Ising chain, with J₁, J₂, J₃, K and h

An infinite chain has spins σ = ±1. The energy is the sum over i of w = J₁σᵢ₋₁σᵢ + J₂σᵢ₋₂σᵢ + J₃σᵢ₋₃σᵢ + Kσᵢ₋₄σᵢ₋₃σᵢ₋₁σᵢ − hσᵢ. Bound the least energy per site, E₀, over all sequences, for (J₁, J₂, J₃, K, h) = (1, 2, 1, 2, 6), (−3, 3, 4, 5, 10) and (3, 5, 3, −2, 17).

A sequence is a walk v → v′ on 16 states, the last four symbols, and w(x) is the cost of appending x. For any function u, u(v′) − u(v) telescopes, so E₀ ≥ min [w + u(v′) − u(v)] over all steps. Any cycle's mean cost is an upper bound, and the best u reaches the minimum mean cycle.

For (1, 2, 1, 2, 6), no step is cheaper than appending + to −−−−, so E₀ ≥ −1 − 2 − 1 − 2 − 6 = −12.

v | w(+) | w(−)
++++ | 0 | 0
+++− | −6 | 6
++−+ | −4 | 4
++−− | −10 | 10
+−++ | −6 | 6
+−+− | −4 | 4
+−−+ | −10 | 10
+−−− | −8 | 8
−+++ | −4 | 4
−++− | −2 | 2
−+−+ | −8 | 8
−+−− | −6 | 6
−−++ | −2 | 2
−−+− | −8 | 8
−−−+ | −6 | 6
−−−− | −12 | 12

Write the state as abde. A linear program finds the best polynomial u of each degree.
Karp's algorithm finds the cycle (++−−), which gives E₀ ≤ −4. Gaps are relative to the full range of the energy per site, from the minimum to the maximum mean cycle, 16.
Degree 1, 4 coefficients: u = 2d + 3e gives E₀ ≥ −6, a gap of 13%.
Degree 2, 10 coefficients: u = (2a + 4b + 8d + 10e + ab − 2ad − ae − bd − 2be − 3de)/2 gives E₀ ≥ −4. Then no excess Δ = w + u(v′) − u(v) + 4 is negative:

v | u | Δ(+) | Δ(−)
++++ | 8 | 4 | 0
+++− | 4 | 0 | 2
++−+ | 6 | 0 | 0
++−− | −4 | 0 | 6
+−++ | 6 | 0 | 6
+−+− | −2 | 4 | 0
+−−+ | 2 | 0 | 10
+−−− | −12 | 8 | 8
−+++ | 8 | 0 | 4
−++− | 2 | 6 | 0
−+−+ | 2 | 0 | 8
−+−− | −10 | 10 | 8
−−++ | 8 | 2 | 0
−−+− | −2 | 0 | 4
−−−+ | 0 | 6 | 8
−−−− | −16 | 8 | 16

Δ vanishes along ++−− → +−−+ → −−++ → −++− → ++−−, which repeats (++−−), so E₀ = −J₂ − K = −4. The only other such cycle, (++++−), shares no state with it, so there is no residual entropy. Now vary K alone. As E₀ is concave, certificates at the crossings and limits (not shown) prove the whole table.

a ground state | E₀ | range
(+) | K − 2 | K ≤ −1
(+++−) | −3 | −1 ≤ K ≤ 1/3
(++++−) | (−14 − 3K)/5 | 1/3 ≤ K ≤ 2
(++−−) | −2 − K | K ≥ 2

For (−3, 3, 4, 5, 10), no step is cheaper than appending + to +−−+, so E₀ ≥ −3 − 3 − 4 − 5 − 10 = −25.

v | w(+) | w(−)
++++ | −1 | 1
+++− | −5 | 5
++−+ | −7 | 7
++−− | −11 | 11
+−++ | −19 | 19
+−+− | −3 | 3
+−−+ | −25 | 25
+−−− | −9 | 9
−+++ | −11 | 11
−++− | 5 | −5
−+−+ | −17 | 17
−+−− | −1 | 1
−−++ | −9 | 9
−−+− | −13 | 13
−−−+ | −15 | 15
−−−− | −19 | 19

Karp's algorithm finds the cycle (++++−−), which gives E₀ ≤ −25/3. Gaps are relative to the full range, 82/3.
Degree 1, 4 coefficients: u = 3d + 2e − 2a gives E₀ ≥ −15, a gap of 24%.
Degree 2, 10 coefficients: u = (36a + 66b + 130d + 164e + 63ab − 32ad − 41ae + 31bd − 28be − de)/20 gives E₀ ≥ −42/5, a gap of 0.24%.
Degree 3, 14 coefficients: u = (11a + 21b + 40d + 49e + 18ab − 10ad − 12ae + 9bd − 9be − de + abe)/6 gives E₀ ≥ −25/3. Then no excess Δ = w + u(v′) − u(v) + 25/3 is negative:

v | u | Δ(+) | Δ(−)
++++ | 39/2 | 22/3 | 0
+++− | 61/6 | 0 | 0
++−+ | 41/6 | 2/3 | 0
++−− | −19/6 | 0 | 20/3
+−++ | 37/6 | 0 | 64/3
+−+− | −17/2 | 34/3 | 0
+−−+ | −1/2 | 0 | 80/3
+−−− | −95/6 | 18 | 12
−+++ | 101/6 | 0 | 38/3
−++− | 1/6 | 20 | 0
−+−+ | −5/2 | 0 | 58/3
−+−− | −119/6 | 80/3 | 40/3
−−++ | 97/6 | 0 | 4/3
−−+− | −43/6 | 0 | 26/3
−−−+ | 17/6 | 20/3 | 40/3
−−−− | −127/6 | 40/3 | 82/3

Δ vanishes along ++−− → +−−+ → −−++ → −+++ → ++++ → +++− → ++−−, which repeats (++++−−), so E₀ = (J₁ − J₂ − J₃ − K − h)/3 = −25/3. No other cycle ties. A cheapest fault, …(++++−−) ++++−++++−− (++++−−)…, pays 2/3 on ++−+ → +−++. Now vary h ≥ 0 alone.

a ground state | E₀ | range
(++−−) | −8 | 0 ≤ h ≤ 9
(++++−−) | (−15 − h)/3 | 9 ≤ h ≤ 21/2
(++++−) | (−11 − 3h)/5 | 21/2 ≤ h ≤ 28
(+) | 9 − h | h ≥ 28

For (3, 5, 3, −2, 17), no step is cheaper than appending + to +−−−, so E₀ ≥ −3 − 5 − 3 − 2 − 17 = −30.

v | w(+) | w(−)
++++ | −8 | 8
+++− | −10 | 10
++−+ | −18 | 18
++−− | −20 | 20
+−++ | −10 | 10
+−+− | −20 | 20
+−−+ | −20 | 20
+−−− | −30 | 30
−+++ | −4 | 4
−++− | −14 | 14
−+−+ | −14 | 14
−+−− | −24 | 24
−−++ | −14 | 14
−−+− | −16 | 16
−−−+ | −24 | 24
−−−− | −26 | 26

Karp's algorithm finds the cycle (+++−), which gives E₀ ≤ −17/2. Gaps are relative to the full range, 69/2.
Degree 1, 4 coefficients: u = (b + 11d + 17e)/2 gives E₀ ≥ −13, a gap of 13%.
Degree 2, 10 coefficients: u = (16a + 40b + 63d + 85e − bd − 17be − 2de)/8 gives E₀ ≥ −17/2. Then no excess Δ = w + u(v′) − u(v) + 17/2 is negative:

v | u | Δ(+) | Δ(−)
++++ | 23 | 1/2 | 0
+++− | 13/2 | 0 | 5/2
++−+ | 8 | 0 | 11
++−− | −19/2 | 0 | 14
+−++ | 35/2 | 0 | 7/2
+−+− | −15/2 | 0 | 45/2
+−−+ | 2 | 0 | 15
+−−− | −24 | 1/2 | 69/2
−+++ | 19 | 17/2 | 0
−++− | 5/2 | 0 | 21/2
−+−+ | 4 | 8 | 11
−+−− | −27/2 | 0 | 22
−−++ | 27/2 | 0 | 23/2
−−+− | −23/2 | 8 | 45/2
−−−+ | −2 | 0 | 23
−−−− | −28 | 17/2 | 69/2

Δ vanishes along +++− → ++−+ → +−++ → −+++ → +++−, which repeats (+++−), so E₀ = −h/2 = −17/2. No other cycle ties. A cheapest fault, …(+++−) −+++− (+++−)…, pays 5/2 on +++− → ++−−. Now vary h ≥ 0 alone.

a ground state | E₀ | range
(+++−−−) | −17/3 | 0 ≤ h ≤ 16/3
(+++−−) | (−23 − h)/5 | 16/3 ≤ h ≤ 46/3
(+++−) | −h/2 | 46/3 ≤ h ≤ 18
(+) | 9 − h | h ≥ 18